Local energies for a lattice exciton on a pentagonal bipyramid

The bonds ⟨ij⟩ are 1–2, 1–5, 1–6, 1–7, 2–3, 2–6, 2–7, 3–4, 3–6, 3–7, 4–5, 4–6, 4–7, 5–6, 5–7. An electron hops with amplitude −t and a hole with −t′. They have energy U on the same site and V on bonded sites. Enclose the lowest eigenvalue E₀ for
  (a) t = 2 on 1–2, 1–5, 2–3, 3–4, 4–5 and 3 elsewhere; t′ = 2 on 1–2, 1–5, 2–3, 3–4, 4–5 and 4 elsewhere; U = −3; V = −1
  (b) t = 1; t′ = 1; U = −3; V = 0

Bounds are rounded outwards (lower ones down, upper ones up). Percentages come from the rounded numbers as printed.

(a) Let ψ depend on the particles' sites, in the order named. No off-diagonal element is positive, so by Perron–Frobenius some ground state is nonnegative and has every symmetry. Up to the site permutations (1 2 3 4 5), (6 7) and (1 2)(3 5), the amplitudes (with their weights) are ψ₁ on [1,1] (5), ψ₂ on [1,2] (10), ψ₃ on [1,3] (10), ψ₄ on [1,6] (10), ψ₅ on [6,1] (10), ψ₆ on [6,6] (2), ψ₇ on [6,7] (2). The weight w counts the configurations that share an amplitude. H is symmetric for the squared norm Σ wψ², and ⟨H⟩ = Σ wψ(Hψ)/Σ wψ². On the amplitudes, H acts as
  (Hψ)₁ = −3ψ₁ − 8ψ₂ − 8ψ₄ − 6ψ₅
  (Hψ)₂ = −4ψ₁ − ψ₂ − 4ψ₃ − 8ψ₄ − 6ψ₅
  (Hψ)₃ = −4ψ₂ − 4ψ₃ − 8ψ₄ − 6ψ₅
  (Hψ)₄ = −4ψ₁ − 8ψ₂ − 8ψ₃ − 5ψ₄ − 3ψ₆ − 3ψ₇
  (Hψ)₅ = −3ψ₁ − 6ψ₂ − 6ψ₃ − 5ψ₅ − 4ψ₆ − 4ψ₇
  (Hψ)₆ = −15ψ₄ − 20ψ₅ − 3ψ₆
  (Hψ)₇ = −15ψ₄ − 20ψ₅
The row sums are −25, −23, −22, −31, −28, −38, −35, so E₀ ≥ −38 (Gershgorin).

For any positive ψ, the lowest level is a weighted average of the entry-by-entry ratios Hψ/ψ, as the overlap of ψ with that nonnegative ground state shows. So the least ratio is a lower bound (Barta), while ⟨H⟩ is an upper bound. ψ = (4, 3, 3, 4, 4, 6, 5) gives Hψ = (−92, −87, −80, −117, −112, −158, −140), with ratios of about −23, −29, −26.67, −29.25, −28, −26.33, −28. The least gives E₀ ≥ −117/4 = −29.25, and ⟨H⟩ = (−1840 − 2610 − 2400 − 4680 − 4480 − 1896 − 1400)/(80 + 90 + 90 + 160 + 160 + 72 + 50) = −9653/351 ≤ −27.5014.

ψ = (12, 11, 11, 15, 14, 20, 18) gives Hψ = (−328, −307, −292, −413, −390, −565, −505), with ratios of about −27.33, −27.91, −26.55, −27.53, −27.86, −28.25, −28.06. The least gives E₀ ≥ −113/4 = −28.25, and ⟨H⟩ = (−19680 − 33770 − 32120 − 61950 − 54600 − 22600 − 18180)/(720 + 1210 + 1210 + 2250 + 1960 + 800 + 648) ≤ −27.6085.

ψ = (49, 46, 43, 61, 58, 84, 75) gives Hψ = (−1351, −1250, −1192, −1690, −1607, −2327, −2075), with ratios of about −27.57, −27.17, −27.72, −27.70, −27.71, −27.70, −27.67. The least gives E₀ ≥ −1192/43 ≥ −27.7210, and ⟨H⟩ = (−330995 − 575000 − 512560 − 1030900 − 932060 − 390936 − 311250)/(12005 + 21160 + 18490 + 37210 + 33640 + 14112 + 11250) ≤ −27.6173.

Hence −27.7210 ≤ E₀ ≤ −27.6173, a gap of 0.42% of the trial energy's depth below the best unsymmetrized configuration (at −3). Numerically (uncertified) E₀ ≈ −27.6186, so the lower bound has 99% of the slack.

(b) Now
  (Hψ)₁ = −3ψ₁ − 4ψ₂ − 2ψ₄ − 2ψ₅
  (Hψ)₂ = −2ψ₁ − 2ψ₃ − 2ψ₄ − 2ψ₅
  (Hψ)₃ = −2ψ₂ − 2ψ₃ − 2ψ₄ − 2ψ₅
  (Hψ)₄ = −ψ₁ − 2ψ₂ − 2ψ₃ − 2ψ₄ − ψ₆ − ψ₇
  (Hψ)₅ = −ψ₁ − 2ψ₂ − 2ψ₃ − 2ψ₅ − ψ₆ − ψ₇
  (Hψ)₆ = −5ψ₄ − 5ψ₅ − 3ψ₆
  (Hψ)₇ = −5ψ₄ − 5ψ₅
The row sums are −11, −8, −8, −9, −9, −13, −10, so E₀ ≥ −13.

ψ = (3, 2, 2, 2, 2, 3, 2) gives Hψ = (−25, −18, −16, −20, −20, −29, −20), with ratios of about −8.33, −9, −8, −10, −10, −9.67, −10. The least gives E₀ ≥ −10, and ⟨H⟩ = (−375 − 360 − 320 − 400 − 400 − 174 − 80)/(45 + 40 + 40 + 40 + 40 + 18 + 8) = −703/77 ≤ −9.1298.

ψ = (12, 9, 8, 10, 10, 16, 11) gives Hψ = (−112, −80, −74, −93, −93, −148, −100), with ratios of about −9.33, −8.89, −9.25, −9.3, −9.3, −9.25, −9.09. The least gives E₀ ≥ −28/3 ≥ −9.3334, and ⟨H⟩ = (−6720 − 7200 − 5920 − 9300 − 9300 − 4736 − 2200)/(720 + 810 + 640 + 1000 + 1000 + 512 + 242) ≤ −9.2152.

ψ = (64, 46, 42, 53, 53, 85, 58) gives Hψ = (−588, −424, −388, −489, −489, −785, −530), with ratios of about −9.19, −9.22, −9.24, −9.23, −9.23, −9.24, −9.14. The least gives E₀ ≥ −194/21 ≥ −9.2381, and ⟨H⟩ = (−188160 − 195040 − 162960 − 259170 − 259170 − 133450 − 61480)/(20480 + 21160 + 17640 + 28090 + 28090 + 14450 + 6728) ≤ −9.2172.

Hence −9.2381 ≤ E₀ ≤ −9.2172, a gap of 0.34% of the trial energy's depth below the best unsymmetrized configuration (at −3). Numerically E₀ ≈ −9.2173, so the lower bound has over 99% of the slack.